Power iteration with two-sided bounds for hard-core bosons on a graph of eight sites and twelve bonds

The bonds ⟨ij⟩ are 1–2, 1–3, 2–4, 2–5, 2–6, 3–4, 3–5, 3–6, 5–7, 5–8, 6–7, 6–8. N bosons, at most one to a site, have H = Σ [V nᵢnⱼ − t(bᵢ†bⱼ + bⱼ†bᵢ)]. Enclose the lowest eigenvalue E₀ for
  (a) N = 2; t = 2; V = 3
  (b) N = 2; t = 3; V = 4
  (c) N = 2; t = 1; V = 6
  (d) N = 2; t = 1; V = −1

Bounds are rounded outwards (lower ones down, upper ones up). Percentages come from the rounded numbers as printed.

(a) No off-diagonal element is positive, so by Perron–Frobenius some ground state is nonnegative and has every symmetry. Up to the site permutations (1 7 4 8)(2 5 3 6), (1 4) and (2 3), the amplitudes (with their weights) are ψ₁ on 11000000 (8), ψ₂ on 10010000 (2), ψ₃ on 10001000 (8), ψ₄ on 10000010 (4), ψ₅ on 01100000 (2), ψ₆ on 01001000 (4). The weight w counts the configurations that share an amplitude. H is symmetric for the squared norm Σ wψ², and ⟨H⟩ = Σ wψ(Hψ)/Σ wψ². On the amplitudes, H acts as
  (Hψ)₁ = 3ψ₁ − 2ψ₂ − 4ψ₃ − 2ψ₅
  (Hψ)₂ = −8ψ₁
  (Hψ)₃ = −4ψ₁ − 4ψ₄ − 4ψ₆
  (Hψ)₄ = −8ψ₃
  (Hψ)₅ = −8ψ₁ − 8ψ₆
  (Hψ)₆ = −8ψ₃ − 4ψ₅ + 3ψ₆

For any positive ψ, E₀ lies between the least and the greatest ratio Hψ/ψ (Collatz–Wielandt), taken entry by entry. A well-chosen constant minus H amplifies the ground state. Apply 8 − H repeatedly, removing common factors. Each row gives valid bounds, rounded outwards, with the first entry that sets each, and the best are kept:
ψ | Hψ | least ratio | greatest ratio
(1, 1, 1, 1, 1, 1) | (−5, −8, −12, −8, −16, −9) | −16.0000 (ψ₅) | −5.0000 (ψ₁)
(13, 16, 20, 16, 24, 17) | (−121, −104, −184, −160, −240, −205) | −12.0589 (ψ₆) | −6.5000 (ψ₂)
(225, 232, 344, 288, 432, 341) | (−2029, −1800, −3416, −2752, −4528, −3457) | −10.4815 (ψ₅) | −7.7586 (ψ₂)
The last ψ has ⟨H⟩ = −25686076/2629484 ≤ −9.7684.

Hence −10.4815 ≤ E₀ ≤ −9.7684, a gap of 7.3% of the trial energy's depth below the best unsymmetrized configuration (at 0). Numerically (uncertified) E₀ ≈ −9.8125, so the lower bound has 94% of the slack.

(b) Now
  (Hψ)₁ = 4ψ₁ − 3ψ₂ − 6ψ₃ − 3ψ₅
  (Hψ)₂ = −12ψ₁
  (Hψ)₃ = −6ψ₁ − 6ψ₄ − 6ψ₆
  (Hψ)₄ = −12ψ₃
  (Hψ)₅ = −12ψ₁ − 12ψ₆
  (Hψ)₆ = −12ψ₃ − 6ψ₅ + 4ψ₆

Apply 12 − H repeatedly:
ψ | Hψ | least ratio | greatest ratio
(1, 1, 1, 1, 1, 1) | (−8, −12, −18, −12, −24, −14) | −24.0000 (ψ₅) | −8.0000 (ψ₁)
(10, 12, 15, 12, 18, 13) | (−140, −120, −210, −180, −276, −236) | −18.1539 (ψ₆) | −10.0000 (ψ₂)
(130, 132, 195, 162, 246, 196) | (−1784, −1560, −2928, −2340, −3912, −3032) | −15.9025 (ψ₅) | −11.8181 (ψ₂)
The last ψ has ⟨H⟩ = −12652992/853920 ≤ −14.8175.

Hence −15.9025 ≤ E₀ ≤ −14.8175, a gap of 7.3% of the trial energy's depth below the best unsymmetrized configuration (at 0). Numerically E₀ ≈ −14.8852, so the lower bound has 94% of the slack.

(c) Now
  (Hψ)₁ = 6ψ₁ − ψ₂ − 2ψ₃ − ψ₅
  (Hψ)₂ = −4ψ₁
  (Hψ)₃ = −2ψ₁ − 2ψ₄ − 2ψ₆
  (Hψ)₄ = −4ψ₃
  (Hψ)₅ = −4ψ₁ − 4ψ₆
  (Hψ)₆ = −4ψ₃ − 2ψ₅ + 6ψ₆

Apply 6 − H repeatedly:
ψ | Hψ | least ratio | greatest ratio
(1, 1, 1, 1, 1, 1) | (2, −4, −6, −4, −8, 0) | −8.0000 (ψ₅) | 2.0000 (ψ₁)
(2, 5, 6, 5, 7, 3) | (−12, −8, −20, −24, −20, −20) | −6.6667 (ψ₆) | −1.6000 (ψ₂)
(12, 19, 28, 27, 31, 19) | (−34, −48, −116, −112, −124, −60) | −4.1482 (ψ₄) | −2.5263 (ψ₂)
(53, 81, 142, 137, 155, 87) | (−202, −212, −554, −568, −560, −356) | −4.1460 (ψ₄) | −2.6172 (ψ₂)
(260, 349, 703, 695, 745, 439) | (−940, −1040, −2788, −2812, −2796, −1668) | −4.0461 (ψ₄) | −2.9799 (ψ₂)
The last ψ has ⟨H⟩ = −33273240/8551108 ≤ −3.8911.

Hence −4.0461 ≤ E₀ ≤ −3.8911, a gap of 4.0% of the trial energy's depth below the best unsymmetrized configuration (at 0). Numerically E₀ ≈ −3.9049, so the lower bound has 91% of the slack.

(d) Now
  (Hψ)₁ = −ψ₁ − ψ₂ − 2ψ₃ − ψ₅
  (Hψ)₂ = −4ψ₁
  (Hψ)₃ = −2ψ₁ − 2ψ₄ − 2ψ₆
  (Hψ)₄ = −4ψ₃
  (Hψ)₅ = −4ψ₁ − 4ψ₆
  (Hψ)₆ = −4ψ₃ − 2ψ₅ − ψ₆

Apply 1 − H repeatedly:
ψ | Hψ | least ratio | greatest ratio
(1, 1, 1, 1, 1, 1) | (−5, −4, −6, −4, −8, −7) | −8.0000 (ψ₅) | −4.0000 (ψ₂)
(6, 5, 7, 5, 9, 8) | (−34, −24, −38, −28, −56, −54) | −6.7500 (ψ₆) | −4.8000 (ψ₂)
(40, 29, 45, 33, 65, 62) | (−224, −160, −270, −180, −408, −372) | −6.2770 (ψ₅) | −5.4545 (ψ₄)
(264, 189, 315, 213, 473, 434) | (−1556, −1056, −1822, −1260, −2792, −2640) | −6.0830 (ψ₆) | −5.5873 (ψ₂)
The last ψ has ⟨H⟩ = −16574672/2805168 ≤ −5.9086.

Hence −6.0830 ≤ E₀ ≤ −5.9086, a gap of 3.6% of the trial energy's depth below the best unsymmetrized configuration (at −1). Numerically E₀ ≈ −5.9112, so the lower bound has 99% of the slack.